Delsarte–Yudin and Cohn–Woo three-point bounds for 14 axes on ℝP² with the Coulomb repulsion 1/r

N = 14 undirected axes in ℝ³ act as classical particles. Two at an angle θ have the distance r = sin θ. The energy E sums 1/r over all 91 pairs, and E₀ is its minimum.

Bounds are rounded outwards (lower ones down, upper ones up). The percentages that pairs and triples leave or close come from the printed bounds, and shares of the slack are rounded so that they add up.

With t = cos²θ, a pair has f(t) = 1/(1 − t)^(1/2). The zonal polynomials of ℝP² are P₁ = (3t − 1)/2, P₂ = (35t² − 30t + 3)/8, P₃ = (231t³ − 315t² + 105t − 5)/16, P₄ = (6435t⁴ − 12012t³ + 6930t² − 1260t + 35)/128, … By the addition theorem, each structure factor S_k = 1 + (1/7) Σ_pairs P_k(t) is a sum of squares. For h = Σ c_k P_k,
E = 98 c₀ − 7 h(1) + Σ_pairs (f − h) + 7 Σ_(k≥1) c_k S_k,
so E₀ ≥ 98 c₀ − 7 h(1) if h ≤ f and c₁, c₂, … ≥ 0.

Where should h touch f? The uniform moments are ⟨t^j⟩ = 1/3, 1/5, 1/7, 1/9, … If S₁ to S_m vanished, a particle's 13 partners would have Σ t^j = 14⟨t^j⟩ − 1 = 11/3, 9/5, 1, 5/9, … up to j = m. Rule m, the Gauss or Radau quadrature for these sums, puts w partners at each root t of a polynomial. As f's derivatives are nonnegative, its Hermite interpolant there is an h ≤ f. Each has c_k ≥ 0, and proves E₀ ≥ 7 Σ w f. The last column is the rule's own 1 + Σ w P_(m+1)(t), which no real configuration can make negative. All entries are calculated from the unrounded t and w.
m | polynomial | t (w) | f(t) | lower bound | S_(m+1)
1 | 39t − 11 | 11/39 (13) | 1.180 | 107.39 | −3.4
2 | t(55t − 27) | 0 (5.53), 0.491 (7.47) | 1.000, 1.402 | 111.99 | −1.7
3 | 70t² − 45t + 3 | 0.076 (7.54), 0.567 (5.46) | 1.040, 1.520 | 112.994 | 0.51
At m = 4, the rule has a root outside (0, 1). Rule 3 has S₅ = 4.3, S₆ = −1.1, S₇ = 0.62, S₈ = 0.90, S₉ = 1.6. Imposing S_k ≥ 0 up to k = 16 gives 113.046.

For an explicit h of degree 3, round the nodes to 0.1, 0.1, 0.55, 0.55 (doubled where h is tangent). Calculated unrounded and shown to 5 decimals, f's divided differences are
order 0: 1.05409, 1.05409, 1.49071, 1.49071
order 1: 0.58561, 0.97027, 1.65635
order 2: 0.8548, 1.52462
order 3: 1.48851
h = 1.05409 + 0.58561(t − 0.1) + 0.8548(t − 0.1)² + 1.48851(t − 0.1)²(t − 0.55)
= 0.99589 + 0.59327t − 0.26158t² + 1.48851t³
= 1.35398 + 0.95485 P₁ + 0.40416 P₂ + 0.1031 P₃.
Here f − h = (t − 0.1)²(t − 0.55)² f⁽⁴⁾(ξ)/24 ≥ 0, h(1) = 2.81609 and E₀ ≥ 112.97.

Could real particles follow rule 3? Call its shells A, B. The polynomials ℓ_a = Σ ℓ_ak P_k that are 1 on shell a and 0 on the others are 0.4758 − 1.3557 P₁, 0.5242 + 1.3557 P₁. Sums of their products would be uniform averages, so a pair in shell c, at t, would carry 14 Σ ℓ_ak ℓ_bk P_k(t)/n_k − ℓ_a(1)δ_bc − ℓ_b(1)δ_ac triangles with the other sides a and b, where n_k = 1, 5 counts harmonics. The table uses the unrounded t and ℓ.
ab on c | Gram determinant (best signs) | count
AA on A | 0.815 | 2.939
AB on A | 0.395 | 3.602
BB on A | 0.102 | 1.857
AA on B | 0.395 | 4.975
AB on B | 0.102 | 2.566
BB on B | 0.153 | 1.893
The counts aren't all integers.

For three distinct particles x, y, z let u = x·y, v = x·z, p = y·z − uv and q = (1 − u²)(1 − v²). The zonal polynomials of the azimuths about x become Q₀ = 1, Q₁ = p, Q₂ = 2p² − q, Q₃ = 4p³ − 3pq, Q₄ = 8p⁴ − 8p²q + q², Q₅ = 16p⁵ − 20p³q + 5pq², … Averaged over triples, for i, j of the parity of k, M_k[i, j] = 12⟨u^i v^j Q_k⟩ + ⟨u^(i+j) (1 − u²)^k⟩ is positive semidefinite, by the same addition theorem, and the Gram determinant requires q ≥ p². A semidefinite program adds this up to total degree D, and interval arithmetic verifies its bound.
D | moments | nearest shells t (w) with w > 0.06, uncertified | lower bound | seconds
12 | 33 | 0.04 (3.2), 0.08 (2), 0.16 (2.6), 0.58 (5.2) | no gain | 0.3
16 | 63 | 0.02 (2.4), 0.1 (4.9), 0.27 (0.6), 0.57 (4.7), 0.64 (0.5) | 113.070 | 0.5
20 | 107 | …, 0.05 (4.2), 0.15 (2.7), 0.45 (1), 0.59 (4.2), 0.69 (0.1) | 113.1174 | 2.5
24 | 168 | …, 0.05 (3.4), 0.12 (2.9), 0.29 (0.8), 0.54 (2.6), 0.61 (2.5) | 113.1334 | 26

The best of 1000 numerical descents has, numerically, the point group C2h, 8 kinds of site and the Delaunay coordinations 5 (×6), 6 (×8), with t from 0.001 to 0.656. Its verified energy gives 113.1334 ≤ E₀ ≤ 113.2161. Random positions average 142.94, so the correlation energy (the amount that the upper bound saves) is 29.72. Pairs alone leave 0.57% of the correlation energy. Triples close 0% of that at D = 12, 14.1% at D = 16, 42.0% at D = 20 and 51.4% at D = 24, leaving 0.28%.

At D = 20 the gain over pairs (uncertified) falls to 29% without M₁, 28% without M₂, 29% without M₃, 65% without M₄ and 66% without M₅. It stays above 95% without any one of q ≥ p² and M₀. These tests don't cover the other constraints. At D = 24, S₁ to S₇ are 0.00068, 0.0033, 0.00078, 0.93, 3.1, 0.16, 0.27 in the relaxed optimum and 0.0012, 0.0022, 0.022, 1.1, 2.7, 0.45, 0.44 in the trial. On the trial, the certificate's slack comes from penalized triangles (23%), M₅ (16%), M₄ (13%), M₃ (10%), M₈ (8%), M₇ (7%), M₁ (7%), M₆ (6%) and smaller terms (10%). No pair's slack can exceed the gap, so interval bounds on it show that a ground state has every r ≥ 0.29.